Flux 0 or π in the spinless t–V model on a chain with triangles, pentagons and four sites per cell

Spinless fermions move on an infinite one-dimensional lattice with sites A, B, C and D in each cell. Each cell's bonds, with the far end's cell offset in brackets, are of four types:
  α: A–B, A–C(1)
  β: B–C
  γ: B–D, C–D
  δ: D–D(1)
Coordination numbers are 2 for A, 3 for B and C, and 4 for D.

  H = Σ_bonds [−t T_ij + V n_i n_j],

with T_ij = c†_i c_j + h.c. and n_i = c†_i c_i. Here t = 1 and V = 2. In a second model t has the opposite sign on B–D, in every cell. Which has the lower ground-state energy per site e, at n = 1/8, 1/4, 1/2, 5/8 and 3/4 fermions per site?

Bounds are rounded outwards (lower ones down, upper ones up). Gaps come from the printed numbers.

Only the product of signs around a ring matters. The mean diagonal element of the k-th power of the matrix −t_ij sums closed walks of k steps. For k = 2 to 5 it is 3, −1.5, 16 and −20 in the first model, and 3, 1.5, 16 and 20 in the second, so rings of three sites tell them apart.

Lower bounds come from Anderson's argument. In a symmetry-averaged state equivalent terms have equal means, so one cell of H − μ Σ n_i has the same mean as any cluster operator h with the same total coefficient for each type of term. That mean is at least the lowest level of h over all particle numbers. The equivalent sites are B ~ C. In the second model the symmetries may change signs of c, so within a type a hopping on a reversed bond counts with a minus sign. The coefficients are optimized on the sites A0 D0 B1 C1 D1 D2, and then on D0 A1 B1 C1 D1 A2 B2 C2 D2 B3 C3 D3 D4, in 2 s a point. Sites are named by position, so B1 is site B of cell 1. Upper bounds are from matrix-product states of bond dimension up to 56. The gap between the two is given relative to the energy that the upper bound gains over uncorrelated sites, filled at random.

For the first model at n = 1/2, with sites numbered from 1 as listed, the coefficients on six sites, at μ = 3.1, round to
  h = −2 T_14 − T_34 − 0.45 T_35 − 1.55 T_45 − (T_25 + T_56)/2 + 4 n_1 n_4 + 2 n_3 n_4 + 0.78 n_3 n_5 + 3.22 n_4 n_5 + 2(n_2 n_5 + n_5 n_6)/2 − 3.1 n_1 − 1.18 n_3 − 5.02 n_4 − 0.79(n_2 + n_6)/2 − 2.31 n_5.
With 0, 1, 2, … fermions the lowest levels are about 0.00, −6.86, −8.035, −8.035, −8.035, −6.51, −0.40. The proved minimum gives e ≥ [−8.0351 + 3.1 × 2]/4 ≥ −0.4588.

For the second, the coefficients on six sites, at μ = 3.36, round to
  h = −2 T_14 − T_34 + 0.61 T_35 − 1.39 T_45 − (T_25 + T_56)/2 + 4 n_1 n_4 + 2 n_3 n_4 + 0.74 n_3 n_5 + 3.26 n_4 n_5 + 2(n_2 n_5 + n_5 n_6)/2 − 3.36 n_1 − 1.16 n_3 − 5.56 n_4 − 0.91(n_2 + n_6)/2 − 2.45 n_5.
The levels are about 0.00, −7.15, −8.432, −8.434, −8.436, −7.27, −1.44. The proved minimum gives e ≥ [−8.4365 + 3.36 × 2]/4 ≥ −0.4292. A separate certificate, not shown, has less rounded coefficients, and its own minimum over all particle numbers gives −0.4286.

The table's other lower bounds, including all those on 13 sites, come from separate certificates that are not shown. Unless stated otherwise, what follows uses the better lower bound in each row.
n | model | lower bound, 6 sites | lower bound, 13 sites | upper bound | uncorrelated sites | gap
1/8 | first | −0.4044 | −0.3615 | −0.3513 | 0.0469 | 2.6%
1/8 | second | −0.3151 | −0.2713 | −0.2599 | 0.0469 | 3.7%
1/4 | first | −0.6526 | −0.5582 | −0.5504 | 0.1875 | 1.1%
1/4 | second | −0.5211 | −0.4550 | −0.4351 | 0.1875 | 3.2%
1/2 | first | −0.4588 | −0.3412 | −0.3299 | 0.7500 | 1.0%
1/2 | second | −0.4286 | −0.2982 | −0.2786 | 0.7500 | 1.9%
5/8 | first | 0.0927 | 0.2196 | 0.2440 | 1.1719 | 2.6%
5/8 | second | 0.0894 | 0.1886 | 0.2138 | 1.1719 | 2.6%
3/4 | first | 0.8939 | 0.9461 | 0.9583 | 1.6875 | 1.7%
3/4 | second | 0.7655 | 0.8164 | 0.8201 | 1.6875 | 0.43%

The second energy minus the first lies, at
  n = 1/8: between −0.2713 + 0.3513 = 0.08 and −0.2599 + 0.3615 = 0.1016, so the first model is lower.
  n = 1/4: between −0.4550 + 0.5504 = 0.0954 and −0.4351 + 0.5582 = 0.1231, so the first model is lower.
  n = 1/2: between −0.2982 + 0.3299 = 0.0317 and −0.2786 + 0.3412 = 0.0626, so the first model is lower.
  n = 5/8: between 0.1886 − 0.2440 = −0.0554 and 0.2138 − 0.2196 = −0.0058, so the second model is lower.
  n = 3/4: between 0.8164 − 0.9583 = −0.1419 and 0.8201 − 0.9461 = −0.126, so the second model is lower.
The 6-site bounds already decide n = 1/8, 1/4 and 3/4. By continuity the two energies cross between n = 1/2 and 5/8.